A band-filling lower bound for the Hubbard model on the honeycomb lattice with second-neighbour bonds at n = 3/4

Spin-½ electrons move on an infinite two-dimensional lattice with sites A and B in each cell. Each cell's bonds, with the far end's cell offset in brackets, are of two types:
  α (first neighbours): A–B, B–A(1,0), B–A(0,1), with t = 1
  β (second neighbours): A–A(1,0), B–B(1,0), A–A(0,1), B–B(0,1), A–A(1,−1), B–B(1,−1), with t = −0.2
Each site has nine bonds.

  H = −Σ_bonds t T_ij + Σ_sites U d_i,

with T_ij = Σ_σ (c†_iσ c_jσ + h.c.), n_i = n_i↑ + n_i↓ and d_i = n_i↑ n_i↓. Here U = 12. There are n = 3/4 electrons per site, or 3/2 per cell, and e is the ground-state energy per site. How well does Pauli's principle for the Hubbard operators bound e?

Bounds are rounded outwards (lower ones down, upper ones up), and a tiny safety margin can shift even round values. Gaps and percentages come from the printed numbers.

All sites are equivalent, so a ground state averaged over lattice symmetries and spin rotations has ⟨n_iσ⟩ = 3/8. Split c_σ into ξ_σ = c_σ(1 − n_−σ) and η_σ = c_σ n_−σ. Their mean anticommutators are 5/8 and 3/8, with no cross term. On a site Σ_σ η†η = 2d and ξ†η = 0, so for any μ and λ, H − μN is a quadratic form in (ξ, η). Each level ε of the hopping matrix gives it the block [[ε − μ, ε − λ], [ε − λ, ε − μ + 6]]. Since 0 ≤ A†A ≤ {A, A†} for any sum A of these operators, the matching block of occupations lies between 0 and diag(5/8, 3/8). Its least energy f is the sum of the negative eigenvalues of that diagonal matrix times the form's block. They solve E² − τE + D = 0, with τ the product's trace and D its determinant. With both spins,
  e ≥ 0.75μ + 2 avg f(ε),
where avg is the mean over the levels.

At wave vector k the levels solve ε² − (0.8 cos k₁ + 0.8 cos k₂ + 0.8 cos(k₁ − k₂))ε − 2.76 − 1.84 cos k₁ − 1.84 cos k₂ + 0.08 cos 2k₁ + 0.16 cos(k₁ + k₂) − 1.84 cos(k₁ − k₂) + 0.08 cos 2k₂ + 0.16 cos(2k₁ − k₂) + 0.16 cos(k₁ − 2k₂) + 0.08 cos(2k₁ − 2k₂) = 0. Let w sum the products of t over the walks of j steps from A to each site. By j:
    1: 1 on B(−1,0), B(0,−1), B; −0.2 on A(−1,0), A(−1,1), A(0,−1), A(0,1), A(1,−1), A(1,0). Σw² = 3.24.
    2: 3.24 on A; 1.08 on 6 sites; −0.8 on 6 sites; −0.4 on 6 sites; 0.08 on 6 sites; 0.04 on 6 sites. Σw² = 22.344.
    3: 6.2 on 3 sites; −3.696 on A; −3.12 on 6 sites; 2.72 on 3 sites; 1.6 on 6 sites; −1.248 on 6 sites; −0.648 on 6 sites; 0.36 on 6 sites; 0.24 on 3 sites; 0.12 on 6 sites; −0.024 on 12 sites; −0.008 on 6 sites. Σw² = 237.85056.
    4: 22.344 on A; −14.144 on 3 sites; 13.136 on 6 sites; −10.752 on 3 sites; −7.264 on 6 sites; 4.9568 on 6 sites; 3.2144 on 6 sites; −2.88 on 6 sites; −1.984 on 3 sites; −1.12 on 6 sites; 0.7456 on 12 sites; 0.2592 on 6 sites; −0.192 on 3 sites; −0.128 on 6 sites; −0.096 on 6 sites; −0.032 on 6 sites; 0.0096 on 6 sites; 0.0064 on 12 sites; 0.0016 on 6 sites. Σw² ≈ 3084.0.
The moment M_j = avg ε^j is (−1)^j w at the start, and M_2j = Σw². These and longer walks give M_1 = 0, M_2 = 3.24, M_3 = 3.696, M_4 = 22.344, M_5 = 58.1952, M_6 = 237.85056, M_7 ≈ 807.34 and M_8 ≈ 3084.0. Numbers marked ≈ are rounded from exact fractions, which the later steps use.

A site's |t| add up to 4.2, so x = ε/4.2 lies in [−1, 1], and any polynomial p(x) ≤ f there gives a bound. It suffices that p ≤ 0, p ≤ τ and p² − τp + D ≥ 0, which exact root isolation confirms. The mean of x^j is M_j/4.2^j, shown rounded where it is long.
  μ = 0.3, λ = −1.4: τ = ε + 1.95, D = 0.609375ε − 1101/1280, p = −1.602x² + 1.542x − 0.372, and 0.225 + 2(−0.372 − 1.602 × 9/49) gives e ≥ −1.1075.
  μ = 0.1, λ = −1.4: τ = ε + 2.15, D = 0.703125ε − 153/256, p = 0.605x⁴ + 0.223x³ − 1.921x² + 1.362x − 0.27, and 0.075 + 2(−0.27 − 1.921 × 9/49 + 0.223 × 22/441 + 0.605 × 95/1323) gives e ≥ −1.0616.
  μ = 0.1, λ = −1.3: τ = ε + 2.15, D = 0.75ε − 0.534375, p = −2.256x⁶ + 1.707x⁵ + 2.143x⁴ − 0.52x³ − 2.355x² + 1.444x − 0.233, and 0.075 + 2(−0.233 − 2.355 × 9/49 − 0.52 × 22/441 + 2.143 × 95/1323 + 1.707 × 0.044529 − 2.256 × 0.043332) gives e ≥ −1.0438.
For the last, with each entry rounded from its exact value:
ε | τ | D | roots | f | p
−4.2 | −2.050 | −3.684 | −3.201, 1.151 | −3.201 | −5.332
−3.15 | −1.000 | −2.897 | −2.274, 1.274 | −2.274 | −2.550
−2.1 | 0.050 | −2.109 | −1.428, 1.478 | −1.428 | −1.433
−1.05 | 1.100 | −1.322 | −0.725, 1.825 | −0.725 | −0.727
0 | 2.150 | −0.534 | −0.225, 2.375 | −0.225 | −0.233
1.05 | 3.200 | 0.253 | 0.081, 3.119 | 0 | −0.018
2.1 | 4.250 | 1.041 | 0.261, 3.989 | 0 | −0.013
3.15 | 5.300 | 1.828 | 0.371, 4.929 | 0 | −0.012
4.2 | 6.350 | 2.616 | 0.443, 5.907 | 0 | −0.070

Upper bounds come from trial states. Uncorrelated sites, filled at random so as to minimize just the on-site terms, have energy 0. A Hartree–Fock state (local spins up to 0.38, a net spin of 0.38 per site) gives e ≤ −0.6453. Separate strips holding 13/18 of the bonds, in matrix-product states of bond dimension 120, give e ≤ −0.6394. A gap is the distance from a lower bound to −0.6453, relative to the energy 0.6453 gained over the uncorrelated sites.

Higher degrees use longer walks:
highest degree allowed | μ | λ | lower bound | gap | seconds
2 | 0.3 | −1.4 | −1.1075 | 72% | 0.2
4 | 0.1 | −1.4 | −1.0616 | 65% | 0.1
6 | 0.1 | −1.3 | −1.0438 | 62% | 0.2
8 | 0.04 | −1.3 | −1.0357 | 60% | 0.2
12 | 0.03 | −1.28 | −1.0281 | 59% | 0.3
16 | 0 | −1.28 | −1.0253 | 59% | 0.7
24 | 0.03 | −1.27 | −1.0228 | 58% | 1

Bounding the two parts of H separately gives −1.2814 for the free band (at degree 24) and 0 for the on-site term, a gap of 99%. The table's last row closes 41% of that. With λ = μ, so that no multiple of ξ†η = 0 is added to H − μ Σ c†c, degree 24 gives −1.1475 in place of −1.0228.

Anderson's bound instead spreads one cell of H − μN over equivalent terms of an operator h on the sites A01 B01 A02 B10 A11 B11, numbered from 1, and takes its lowest level over all particle numbers. Sites are named by position, so B10 is site B of cell (1,0). The best weights, at μ = 1.01, round to
  h = −1.87(T_12 + T_23 + T_45 + T_56)/4 − 1.13 T_25 + 0.18(T_13 + T_46)/2 + 1.02(T_15 + T_24 + T_26 + T_35)/4 + 9.17(d_1 + d_3 + d_4 + d_6)/4 + 14.83(d_2 + d_5)/2 − 0.19(n_1 + n_3 + n_4 + n_6)/4 − 1.83(n_2 + n_5)/2.
With 0, 1, 2, … electrons the lowest levels are about 0.00, −2.09, −2.98, −3.20, −3.262, −3.261, −2.97, −0.90, 1.15, 3.49, 5.90, 12.14, 19.96. The proved minimum gives e ≥ [−3.2624 + 1.01 × 1.5]/2 = −0.8737. A separate certificate, not shown, has less rounded coefficients, and its own minimum over all particle numbers gives −0.8730.
Below, n varies, and new upper bounds are from mean-field states.
n | separate parts | degree 24 | cluster | upper bound
1/4 | −0.4633 | −0.4614 | −0.4626 | −0.4477
1/2 | −0.9020 | −0.8723 | −0.8661 | −0.7872
3/4 | −1.2814 | −1.0228 | −0.8730 | −0.6453
1 | −1.5761 | −0.4688 | −0.3706 | −0.2465
The cluster beats the degree-24 bound at n = 1/2, 3/4 and 1.

Result: −0.8730 ≤ e ≤ −0.6453, a gap of 35%. The lower bound comes from the separate certificate for the cluster.